How a Zeeman field on H polarizes the rest of HBeBr

HBeBr is linear, in the order H–Be–Br along z. It has Be–H = 1.32 Å and Be–Br = 1.97 Å. Ĥ is the Coulomb Hamiltonian of 10 electrons (30 more are frozen) in 9 orbitals: 8σ² 9σ² 10σ² 4π⁴ of Hartree–Fock (RHF) in cc-pVDZ, and the 4 virtual combinations closest to the ANO-RCC-MB space. Its rounded integrals define a finite-basis problem, not the continuum one. Energies are in Eh, with totals counted from E(RHF) = −2587.669 Eh. The Fock levels are 8σ −1.006 (84% on Br), 9σ −0.514 (64% on Br), 10σ −0.476, 4π −0.431 (93% on Br), 5π 0.124 (93% on Be), 11σ 0.240 (68% on Be) and 12σ 0.691 (54% on Be). Percentages are uncertified weights of orbitals on atoms and, below, of vectors in excitations i → a of the RHF determinant (only the largest are listed).

ψ is the lowest of 1436 ¹A₁ states (in C₂v), with energy E₀. Let O_b be the valence spin S_z on atom b, in Löwdin-orthogonalized projections of the valence ANO-RCC-MB functions. Adding −εO_a to Ĥ, where a is H, changes ⟨O_b⟩ by εR_b to first order. Bound R_b, first when b is Br. Bounds are rounded outwards. Widths are taken from the printed bounds; other table entries, intermediate steps and diagnostics use unrounded values.

As an exception, the self-response's ratio to the uncoupled one comes from the printed numbers. Its range is rounded outwards.

R_b = 2⟨f|K⁻¹|g⟩, where K = Ĥ − E₀, and f and g are O_aψ and O_bψ, both triplets. An untimed diagonalization, then verified, supplies ψ and the gap in K ⪰ Δ for each symmetry in which f has a part:
symmetry | states | lowest state | Δ | f consists of | ‖f‖ | ‖g‖ | ⟨f, g⟩
³A₁ | 1880 | 91% 4π → 5π | 0.270 | 55% 10σ → 12σ and 19% 9σ → 12σ | 0.3835 | 0.4472 | 0.0003

For any x and y, with residuals r = f − Kx and s = g − Ky, J = ⟨f, y⟩ + ⟨x, s⟩ is off by ⟨r|K⁻¹|s⟩. As ‖2K⁻¹ − 1/Δ‖ ≤ 1/Δ, R_b lies in 2J + (⟨r, s⟩ ± ‖r‖‖s‖)/Δ (Barnsley–Robinson). With x = y = 0 this is (0.0002569 ± 0.3835×0.4472)/0.270 ≈ [−0.64, 0.64]. Taking x = f/ω, with f's mean excitation energy ω = 0.554, and y likewise, gives 0.0215 + (−0.008567 ± 0.1420×0.3118)/0.270 ≈ [−0.18, 0.16]. Later rows make J stationary in larger spaces: the span of O_cψ over all atoms c, or excitations of the determinant. Widths are relative to the uncertified R_b = 0.0116.
x and y | dimension | ms | 2J | centre shift | ± | R_b | relative width | R_a
x = y = 0 | 0 | 8 | 0 | 0.001 | 0.635 | [−0.64, 0.64] | 11000% | [0.00, 1.09]
x ∝ f, y ∝ g | 1 | 15 | 0.021 | −0.032 | 0.164 | [−0.18, 0.16] | 2930% | [0.53, 0.68]
span of all O_cψ | 2 | 14 | 0.022 | −0.019 | 0.161 | [−0.16, 0.17] | 2840% | [0.53, 0.68]
singles | 8 | 35 | 0.01 | 0.004 | 0.174 | [−0.16, 0.19] | 3020% | [0.56, 0.75]
up to doubles | 73 | 59 | 0.008 | 0.009 | 0.134 | [−0.12, 0.16] | 2410% | [0.57, 0.75]
up to triples | 373 | 34 | 0.0114 | 0.0008 | 0.0094 | [0.002, 0.022] | 172% | [0.603, 0.615]
up to quadruples | 972 | 63 | 0.0116 | 0.00012 | 0.00087 | [0.0108, 0.0126] | 16% | [0.60459, 0.60544]
up to quintuples | 1568 | 140 | 0.01162 | 0.000016 | 0.0001 | [0.01153, 0.01174] | 1.8% | [0.60466, 0.60481]

2J is no bound off the diagonal: it is too high in the row 'x ∝ f, y ∝ g' and too low in 'singles'.

For all atoms, beside the uncertified sum over uncoupled RHF orbitals:
b | bonds from H | ⟨f, g⟩ | uncoupled | x ∝ f, y ∝ g | span of all O_cψ | up to quintuples | first of all the trial spaces to fix the sign
H | 0 | 0.1471 | 0.240 | [0.53, 0.68] | [0.53, 0.68] | [0.60466, 0.60481] | x ∝ f, y ∝ g
Be | 1 | −0.1474 | −0.239 | [−0.77, −0.43] | [−0.78, −0.43] | [−0.61650, −0.61623] | x ∝ f, y ∝ g
Br | 2 | 0.0003 | −0.001 | [−0.18, 0.16] | [−0.16, 0.17] | [0.01153, 0.01174] | up to triples

The signs provably alternate with the number of bonds. The uncoupled estimate has the wrong sign at Br. By the best bounds on R_a, the self-response is 2.51 to 2.53 times the uncoupled one.